Building a superpotential for the Deutsch potential, one function at a time

In the continuum in three dimensions, H = −½∇² + V(r) in atomic units, with V(r) = −(1 − e^(−2r))/r. Bound the lowest level E with ℓ = 0 and with ℓ = 1 by factorizing H. Errors are relative to the binding energy.

Bounds are rounded outwards (lower ones down, upper ones up). Errors come from the printed numbers, unless stated otherwise.

For ℓ = 0 and any φ(r), let A = d/dr − 1/r + φ. On reduced radial functions H = ½A†A + L, where L = V + ½(φ′ + 2φ/r − φ²), so E ≥ inf L (Barta), as A†A ≥ 0. If the solution of Au = 0 has a finite norm and energy, it gives the upper bound ⟨L⟩. Maximizing inf L is a convex problem. Of 27 candidate terms, each step adds the one that does best and can be rounded and proved in interval arithmetic, with near ties going to the shorter formula. A few of the others, picked by rank, are compared with it, using unrounded and uncertified optima. The tables give each step's bounds, L at a few radii, and the time to round and prove the lower bound. Errors are measured from the middle of the node count's interval.

1. Alone, r/√(0.25 + r²) leaves an error of 14%. Using a constant instead would make it 1.6 times as large, and using r e^(−0.5r) instead would make it 1.7 times as large. With φ = 0.7r/√(0.25 + r²), L = −1/r + 1.05/√(0.25 + r²) − 0.245r²/(0.25 + r²) − 0.35r²/(0.25 + r²)^(3/2) + e^(−2r)/r ≥ −0.391, tightest at r ≈ 1.4. Here u = r exp(−0.7√(0.25 + r²)).
2. Adding r/√(4 + r²) removes 83% of the error. That gain would be 85% as large with r e^(−0.2r), under 1% with 1/√r and under 1% with a constant. With φ = 0.46r/√(0.25 + r²) + 0.363r/√(4 + r²), L = −1/r + 0.69/√(0.25 + r²) + 0.5445/√(4 + r²) − 0.1058r²/(0.25 + r²) − 0.16698r²/√(1 + 4.25r² + r⁴) − 0.0658845r²/(4 + r²) − 0.23r²/(0.25 + r²)^(3/2) − 0.1815r²/(4 + r²)^(3/2) + e^(−2r)/r ≥ −0.352, tightest at r ≈ 1.2 and 5.8. Here u = r exp(−0.363√(4 + r²) − 0.46√(0.25 + r²)).
3. Adding r e^(−r²) removes 39% of the error. That gain would be 52% as large with r e^(−r), 4.7% with 1/(5 + r) and 3.5% with a constant. With φ = 0.49r/√(0.25 + r²) + 0.324r/√(4 + r²) − 0.04r e^(−r²), φ′ = 0.98/(1 + 4r²)^(3/2) + 1.296/(4 + r²)^(3/2) + 0.04(2r² − 1)e^(−r²) and L ≥ −0.349, tightest at r ≈ 1.0 and 2.6.

A validated node count gives −0.344281 < E < −0.344280.
step | lower | error | upper | error | L(0.3) | L(1) | L(1.9) | L(3.3) | L(6) | time
1 | −0.391 | 14% | −0.3424 | 0.55% | 0.073 | −0.372 | −0.376 | −0.330 | −0.293 | 20 ms
2 | −0.352 | 2.2% | −0.34410 | 0.052% | −0.2000 | −0.3494 | −0.3481 | −0.3493 | −0.3520 | 70 ms
3 | −0.349 | 1.4% | −0.34415 | 0.038% | −0.2095 | −0.3486 | −0.3479 | −0.3489 | −0.3478 | 0.1 s

Refitting without one term multiplies the final unrounded error by 17 (r/√(0.25 + r²)), 3.5 (r/√(4 + r²)) and 1.6 (r e^(−r²)).

For ℓ = 1, L = V + ½(φ′ + 4φ/r − φ²).

1. Alone, a constant leaves an error of 2.2%. Using 1/(20 + r) instead would make it 5.0 times as large, and using e^(−0.05r) instead would make it 5.7 times as large. With φ = 0.5, L = e^(−2r)/r − 0.125 ≥ −0.125, tightest at r = ∞. Here u = r² exp(−0.5r).
2. Adding r/√(1 + r²) removes 81% of the error. That gain would be 94% as large with e^(−r). With φ = 0.1 + 0.395r/√(1 + r²), L = −0.8/r − 0.005 + 0.9875/√(1 + r²) − 0.0395r/√(1 + r²) − 0.0780125r²/(1 + r²) − 0.1975r²/(1 + r²)^(3/2) + e^(−2r)/r ≥ −0.12281, tightest at r ≈ 2.3 and 16. Here u = r² exp(−0.1r − 0.395√(1 + r²)).
3. Adding 1/r removes 77% of the error. That gain would be 99% as large with r/(4 + r²). With φ = −0.03 + 0.5204r/√(1 + r²) + 0.0306/r, L = 0.04543182/r² − 1.059082/r − 0.00045 + 1.28507576/√(1 + r²) + 0.015612r/√(1 + r²) − 0.13540808r²/(1 + r²) − 0.2602r²/(1 + r²)^(3/2) + e^(−2r)/r ≥ −0.12241, tightest at r ≈ 2.4 and 6.1.

A validated node count gives −0.122287914 < E < −0.122287913.
step | lower | error | upper | error | L(1) | L(2.9) | L(4.8) | L(7.4) | L(10) | time
1 | −0.125 | 2.2% | −0.12191 | 0.31% | 0.0103 | −0.1240 | −0.1250 | −0.1250 | −0.1250 | 6 ms
2 | −0.12281 | 0.43% | −0.1222855 | 0.0020% | −0.1082 | −0.12251 | −0.12229 | −0.12260 | −0.12274 | 50 ms
3 | −0.12241 | 0.10% | −0.12228767 | 0.00020% | −0.11874 | −0.12235 | −0.12236 | −0.12237 | −0.12220 | 90 ms

At step 3 the dual optimum (uncertified), the lowest-energy distribution that these terms can't rule out, puts probabilities 0.003, 0.298 and 0.699 at r ≈ 0.604, 2.47 and 6.09. Its ⟨r⟩ ≈ 4.99 and ⟨V⟩ ≈ −0.238 compare with the true 5.15 and −0.238.

These factorizations alone put the excitation energy between 0.2217 and 0.2268.